Adsorbed layer on the square lattice, with a hard core, V₇ and V₈

The infinite square lattice consists of the integer points (x, y), with metric R² = x² + y². Each site has an occupation n = 0 or 1, and H = Σ V nᵢnⱼ, counting each pair once, with couplings labelled by symmetry class. No two particles may form a pair of class 1, 2, 3, 4 or 5. The particles model adatoms on the hollow sites of an fcc(100) face, ignoring any lower symmetry of the substrate.

class | R² | example | pairs per site
1 | 1 | (0,0) to (1,0) | 2
2 | 2 | (0,0) to (1,1) | 2
3 | 4 | (0,0) to (2,0) | 2
4 | 5 | (0,0) to (2,1) | 4
5 | 8 | (0,0) to (2,2) | 2
7 | 10 | (0,0) to (3,1) | 4
8 | 13 | (0,0) to (3,2) | 4

Bound the least energy per site E₀ at each coverage θ from 0 to close packing, for (V₇, V₈) = (−5, 2), (−1, 1) and (8, −1).

With spatial averages θ = ⟨n⟩ and P = ⟨nᵢnⱼ⟩, the energy per site is E = 4V₇P₇ + 4V₈P₈. An inequality that holds in every state of a small cluster can be averaged over all the cluster's symmetry images. That makes it a linear constraint on these moments in any configuration, periodic or not. Below, a, b, c, … are the values on a cluster's sites, in order, and brackets give the classes of their pairs. Coexisting domains of two structures attain the chord between their points (θ, E). Kanamori's method proves a chord to be E₀ by writing E minus the chord as a sum of nonnegative terms.

For (−5, 2), E = −20P₇ + 8P₈. A search of periodic cells suggests these structures, with moments (θ, P₇, P₈):
I: the empty lattice; (0, 0, 0); E = 0
II: particles only where 3x − y ≡ 0 mod 10 (10-site √10×√10 cell); (1/10, 1/20, 0); E = −1
III: particles only where 3x − y ≡ 0 mod 9 (9-site cell); (1/9, 1/36, 1/36); E = −1/3

On the 5-site cluster a (1,0), b (2,0), c (0,1), d (0,2), e (3,3) [ab, ac, ad, bc, bd, cd excluded; be, de in class 7; ae, ce in 8], L₁ = ⟨e(1−a)(1−b)(1−c)(1−d)⟩ = θ − 2P₇ − 2P₈ ≥ 0.
Chord I–II is exact, as E + 10θ = 10L₁ + 28P₈ ≥ 0.
On the 12-site cluster a (−1,0), b (0,0), c (1,0), d (2,0), e (−1,1), f (0,1), g (1,1), k (2,1), l (−1,2), m (0,2), o (1,2), p (2,2), add these lines, whose means follow the arrows:
  e + k − 2(a + b + c + d + f + g + l + m + o + p) → −18θ
  −(ak + de + ep + kl) → −4P₇
  2(ap + dl) → 4P₈
  2(ad + lp) − 4ek → 0, in a further class 6, with R² = 9
Over 22 allowed states the least sum is −2, so L₂ = 1 − 9θ − 2P₇ + 2P₈ ≥ 0.
Chord II–III is exact, as E − (60θ − 7) = 3L₁ + 7L₂ ≥ 0.
On a (0,0), b (1,0), c (2,0), d (0,1), e (1,1), f (2,1), g (0,2), k (1,2), l (2,2) [all pairs excluded], only one particle fits, so L₃ = 1 − 9θ ≥ 0.
Also 1/9 − θ = (1/9)L₃, so III is close-packed.

So at chemical potential μ the ground state has θ = 1/10 for −10 < μ < 60. A linear program at fixed θ also bounds E₀, starting from the range that the one-site moment leaves each term alone (Fréchet's inequalities). The table gives its bound at the θ of II and III as larger clusters are admitted, and the worst gap there, relative to |E| = 1 of II.

θ | 1/10 | 1/9 | gap
each term alone (Fréchet) | −2 | −20/9 | 189%
plus L on ≤ 5 sites | −1 | −10/9 | 78%
plus L on ≤ 9 sites | −1 | −10/9 | 78%
plus L on ≤ 12 sites | −1 | −1/3 | 0

For (−1, 1), E = −4P₇ + 4P₈. The candidates are:
I: θ = 0, E = 0
II: θ = 1/10, E = −1/5
IV: particles only at (0,0), with periods (3,0), (0,3) (9-site 3×3 cell); (1/9, 0, 0); E = 0

Chord I–II is exact, as E + 2θ = 2L₁ + 8P₈ ≥ 0.
Chord II–IV is exact, as E − (18θ − 2) = 2L₂ ≥ 0.
So θ = 1/10 for −2 < μ < 18.

For (8, −1), E = 32P₇ − 4P₈. The candidates are:
I: θ = 0, E = 0
V: particles only where 3x + 2y ≡ 0 mod 12 (12-site cell); (1/12, 0, 1/24); E = −1/6
IV: θ = 1/9, E = 0

Chord I–V is exact, as E + 2θ = 2L₁ + 36P₇ ≥ 0.
On a (0,−1), b (1,−1), c (2,−1), d (−1,0), e (0,0), f (1,0), g (2,0), k (−1,1), l (0,1), m (1,1), o (2,1), p (0,2), r (1,2), s (2,2), add:
  3(c + s) − 2(a + b + d + e + f + g + k + l + m + o + p + r) → −18θ
  5(cd + ks) + 2(ar + bp + do + gk) − 3(bs + cr) → 12P₇
  −3(as + ck + cp + ds) → −12P₈
  2(ap + br + dg + ko) − 8cs → 0, in class 6
Over 34 allowed states the least sum is −2, so L₄ = 1 − 9θ + 6P₇ − 6P₈ ≥ 0.
Chord V–IV is exact, as E − (6θ − 2/3) = (2/3)L₄ + 28P₇ ≥ 0.
So θ = 1/12 for −2 < μ < 6.

The searches whose results were kept took 0.2 s, with candidate clusters and inequalities already listed.